Effective mass along ∇y from the ground state's density, in a base-centred monoclinic lattice with space group Cm

In the infinite continuum, H = −∇² + (∇²√ρ)/√ρ has ground state √ρ, where

ρ = 1 − 0.25 C₁ − 0.6 C₂ + 0.2 C₃
C₁ = sin z
C₂ = cos x cos y
C₃ = cos(x − z) cos y

The coordinates are the phases of the reciprocal basis vectors, in which ∇² = ∂x² + 0.5∂x∂z + 1.25∂y² + 1.5∂z². For small k along ∇y the lowest band is φ|k|². Bound φ = m/m*, which is also a mean-field condensate's superfluid fraction at this density.

Bounds are rounded outwards (lower ones down, upper ones up). Percentages come from the printed numbers.

For periodic u, the state √ρ exp(iκ(y + u)) has energy κ²J, where J = ⟨ρ|∇(y + u)|²⟩ is a mean over the cell. The best u is exact to order κ², so φ = min J/1.25. Subdividing the cell proves 0.06 ≤ ρ ≤ 1.94, so φ ≥ 0.06. By Cauchy–Schwarz, any conserved current also gives a lower bound. A uniform one gives φ ≥ 1/⟨1/ρ⟩ ≥ 0.80, and straight streamlines (Leggett) the mean of each line's harmonic mean, φ ≥ 0.88. At fixed y, ρ averages to 1, so no u(y) improves on φ ≤ 1.

Any u has a residual r = ∇·ρ∇(y + u), and correcting it would lower J by exactly ⟨r (−∇·ρ∇)⁻¹ r⟩. Replacing ρ there by its extremes puts the minimum between J − R/0.06 and J − R/1.94, where R = ⟨r (−∇²)⁻¹ r⟩. These eleven waves are needed, with −∇²f = tf:

wave | t | mean square
f₁ = cos x sin y | 2.25 | 1/4
f₂ = cos(x − z) sin y | 3.25 | 1/4
f₃ = sin x sin y | 2.25 | 1/4
f₄ = sin(x − z) sin y | 3.25 | 1/4
f₅ = sin(x + z) sin y | 4.25 | 1/4
f₆ = sin 2y | 5 | 1/2
f₇ = sin 2y cos z | 6.5 | 1/4
f₈ = sin(x − 2z) sin y | 7.25 | 1/4
f₉ = cos 2x sin 2y | 9 | 1/4
f₁₀ = cos(2x − z) sin 2y | 9.5 | 1/4
f₁₁ = cos(2x − 2z) sin 2y | 13 | 1/4

∇y·∇C₁ = 0, ∇y·∇C₂ = −1.25 f₁ and ∇y·∇C₃ = −1.25 f₂. So u = 0 has r = 0.75 f₁ − 0.25 f₂ and R = 0.75²×(1/4)/2.25 + 0.25²×(1/4)/3.25 ≈ 0.06731, giving 0.102 ≤ φ ≤ 0.973, which gains nothing from below. Next vary u in f₁ and f₂.

−∇·(C₁∇f₁) = −f₄ + (5/4) f₅
−∇·(C₂∇f₁) = (5/8) f₆ + (9/8) f₉
−∇·(C₃∇f₁) = (11/16) f₇ + (17/16) f₁₀
−∇·(C₁∇f₂) = f₃ − (9/4) f₈
−∇·(C₂∇f₂) = (15/16) f₇ + (21/16) f₁₀
−∇·(C₃∇f₂) = (5/8) f₆ + (13/8) f₁₁

With coefficients c₁ and c₂, J = 1.25 − 0.375 c₁ + 0.125 c₂ + 0.5625 c₁² + 0.8125 c₂². Near its minimum, u = 0.33 f₁ − 0.08 f₂ has J ≈ 1.18271 and
r = 0.0075 f₁ + 0.01 f₂ − 0.02 f₃ − 0.0825 f₄ + 0.103125 f₅ + 0.13375 f₆ − 0.090375 f₇ + 0.045 f₈ + 0.22275 f₉ − 0.133125 f₁₀ + 0.026 f₁₁.
Then R ≈ 0.00524 (its largest parts being 34% from f₆, 26% from f₉ and 12% from f₅), so 0.876 ≤ φ ≤ 0.945. The best u has the symmetry of ∇y·∇ρ, and all such waves up to a cutoff give:

symmetrized waves in u | J/1.25 ≤ | φ ≥ | φ ≤ | width/(1 − φ) | time
4 with t ≤ 3.25 | 0.946 | 0.881 | 0.944 | 106% | 0.8 ms
9 with t ≤ 6.5 | 0.944 | 0.911 | 0.943 | 54% | 0.7 ms
21 with t ≤ 10.25 | 0.9413 | 0.9320 | 0.9410 | 15% | 0.7 ms
47 with t ≤ 18.5 | 0.9407 | 0.9379 | 0.9406 | 4.5% | 1 ms
104 with t ≤ 28.25 | 0.94037 | 0.93983 | 0.94035 | 0.87% | 2 ms
229 with t ≤ 48.5 | 0.94031 | 0.94018 | 0.94031 | 0.22% | 5 ms
457 with t ≤ 75.25 | 0.940292 | 0.940271 | 0.940291 | 0.033% | 13 ms

So 1.063500 ≤ m*/m ≤ 1.063524. The table's percentages take 1 − φ as 0.059709. Second order in ρ − 1 gives 1 − 0.06731/1.25, which is provably too high, by about 9.8% of 1 − φ. Along ∇x, φ lies in [0.9528, 0.9529], so that direction is lighter. Along ∇z, φ lies in [0.9608, 0.9609], so that direction is lighter.

Changing the modulation gives:

ρ | second order | certified φ
1 − 0.125 C₁ − 0.3 C₂ + 0.1 C₃ | 0.9865 | [0.9862, 0.9863]
1 − 0.6 C₂ + 0.2 C₃ | 0.9462 | [0.9421, 0.9422]
1 − 0.25 C₁ + 0.2 C₃ | 0.9962 | [0.9960, 0.9961]
1 − 0.25 C₁ − 0.6 C₂ | 0.9500 | [0.9457, 0.9458]